The Hartree–Fock weight in adenine, from energy moments

Adenine, C₅H₅N₅, has the SMILES Nc1ncnc2[nH]cnc12, whose order numbers its heavy atoms. It is held planar, with these (y, z) in Å: N1 (1.88, −1.70), C2 (0.63, −1.17), N3 (−0.43, −2.00), C4 (−1.66, −1.46), N5 (−2.01, −0.17), C6 (−0.93, 0.62), N7 (−0.88, 2.00), C8 (0.46, 2.34), N9 (1.26, 1.31), C10 (0.41, 0.22), H on N1 (1.98, −2.71), H on N1 (2.69, −1.10). The other hydrogens lie on the outer bisectors, with C–H = 1.09 Å and N–H = 1.01 Å. Ĥ is the Coulomb Hamiltonian of 8 of its 12 valence π electrons (62 electrons in all are frozen) in 8 orbitals: π₃² π₄² π₅² π₆² of Hartree–Fock (RHF) in 6-31G, and the 4 virtual π combinations closest to the STO-3G space. Its rounded integrals define a finite-basis problem, not the continuum one. Energies are in mEh, with totals counted from E(RHF) = −464.291 Eh. The Fock levels are π₃ −502 (29% on N5), π₄ −426, π₅ −377 (36% on N3), π₆ −315, π₇ 178 (27% on C2), π₈ 210 (32% on C6), π₉ 275 (32% on C8) and π₁₀ 427 (22% on C10). Percentages are uncertified weights of orbitals on atoms and, below, of vectors in excitations i → a of the RHF determinant (only the largest are listed).

ψ is the lowest of 1764 ¹A′ states (in Cs), with energy E₀. Bound w = |⟨Φ|ψ⟩|², for the RHF determinant Φ, from its Lanczos coefficients a_k (diagonal) and b_k, which encode its energy moments, and a sharp floor under the second level. Bounds are rounded outwards. Widths are taken from the printed bounds; other table entries, intermediate steps and diagnostics use unrounded values.

As exceptions, (V/D)², the share of the variance and the share of the slack come from the printed numbers.

The second ¹A′ level (51% π₆ → π₈), rounded down, is β = 200. A verified Cholesky factorization of Ĥ − β plus a rank-one term proves that only ψ lies below it (this step needs the whole matrix, and is not timed below). So w is Φ's whole weight below 200. These are the heaviest excitations in ψ, each with the norm V and mean energy D of its part of ĤΦ, and the first-order weight (V/D)² (all uncertified):
excitation | coupling V | energy D | (V/D)² | weight in ψ
π₅ π₆ → π₇ π₈ | 69 | 719 | 0.0092 | 0.0091
π₆² → π₇² | 52 | 608 | 0.0073 | 0.0074
π₅² → π₈² | 65 | 732 | 0.0079 | 0.0070
π₃ π₆ → π₇ π₉ | 54 | 1026 | 0.0028 | 0.0053
π₄² → π₉² | 53 | 1028 | 0.0027 | 0.0029

Their V² make up 32% of the variance, b₁² = 232.47². With a₁ = 0, Cantelli's inequality gives w ≥ 200²/(200² + 232.47²) ≈ 0.425. Next, a₂ = 942.44, so the Ritz values are 471.22 ∓ √(471.22² + 232.47²) = −54.22 and 996.66. As E₀ is below the first, averaging (Ĥ − 996.66)² in Φ gives w ≤ (232.47² + 996.66²)/1050.88² ≈ 0.949 (Gauss). For the other side, the pivots of the Lanczos matrix minus β start from d₁ = −200, with d₂ = 942.44 − 200 + 232.47²/200 = 1012.7. Closing the chain with a* = β + b₂²/d₂ = 200 + 389.48²/1012.7 = 349.8 makes β an eigenvalue, with the levels −80.6, 200 and 1172.8 (Gauss–Radau) and the lowest eigenvector (1, −0.3467, 0.3137). No spectrum with these moments has less weight below β (Chebyshev–Markov–Stieltjes), so w ≥ 1/(1 + 0.3467² + 0.3137²) ≈ 0.820.

Repeating this for 9 steps (12 ms to find a_k and b_k), the lowest levels also enclose E₀ (Lehmann, Ritz). The last column uses the uncertified w = 0.92624:
k | a_k | b_k | d_k | a* | E₀ ≥ | E₀ ≤ | w ≥ | w ≤ | width/(1 − w)
1 | 0 | 232 | −200 | −70 | −270.3 | 0 | 0.425 | 1 | 7.8
2 | 942 | 389 | 1013 | 350 | −80.6 | −54.2 | 0.820 | 0.949 | 1.7
3 | 1472 | 644 | 1123 | 570 | −64.7 | −59.8 | 0.902 | 0.935 | 0.45
4 | 1678 | 823 | 1108 | 811 | −62.4 | −60.9 | 0.918 | 0.930 | 0.16
5 | 1974 | 890 | 1162 | 882 | −61.72 | −61.32 | 0.9237 | 0.9276 | 0.053
6 | 2093 | 910 | 1211 | 884 | −61.55 | −61.42 | 0.9254 | 0.9268 | 0.019
7 | 1991 | 919 | 1106 | 964 | −61.500 | −61.461 | 0.92595 | 0.92645 | 0.0068
8 | 2087 | 901 | 1123 | 923 | −61.485 | −61.472 | 0.92614 | 0.92633 | 0.0026
9 | 1983 | 891 | 1060 | 948 | −61.4805 | −61.4764 | 0.926210 | 0.926275 | 0.00088

At k = 3, 73% of the slack is in the lower bound, whose spectrum puts 0.046 at 200. The true second level has 1.4×10⁻⁵, and the heaviest excited levels have 0.0028 at 364 (25% π₃ → π₇), 0.0028 at 498 (15% π₆² → π₇ π₈) and 0.0025 at 503 (29% π₄ → π₁₀), uncertified. Lowering β to 69 or −9 would leave w ≥ 0.837 or 0.564. Knowing E₀ = −61.48 would give Eckart's w ≥ 200/261.48 ≈ 0.764, and Gordon's w ≤ 1/(1 + (61.48/232.47)²) ≈ 0.935, and then [0.909, 0.929] at k = 2, [0.9230, 0.9269] at k = 3 and [0.9253, 0.9265] at k = 4.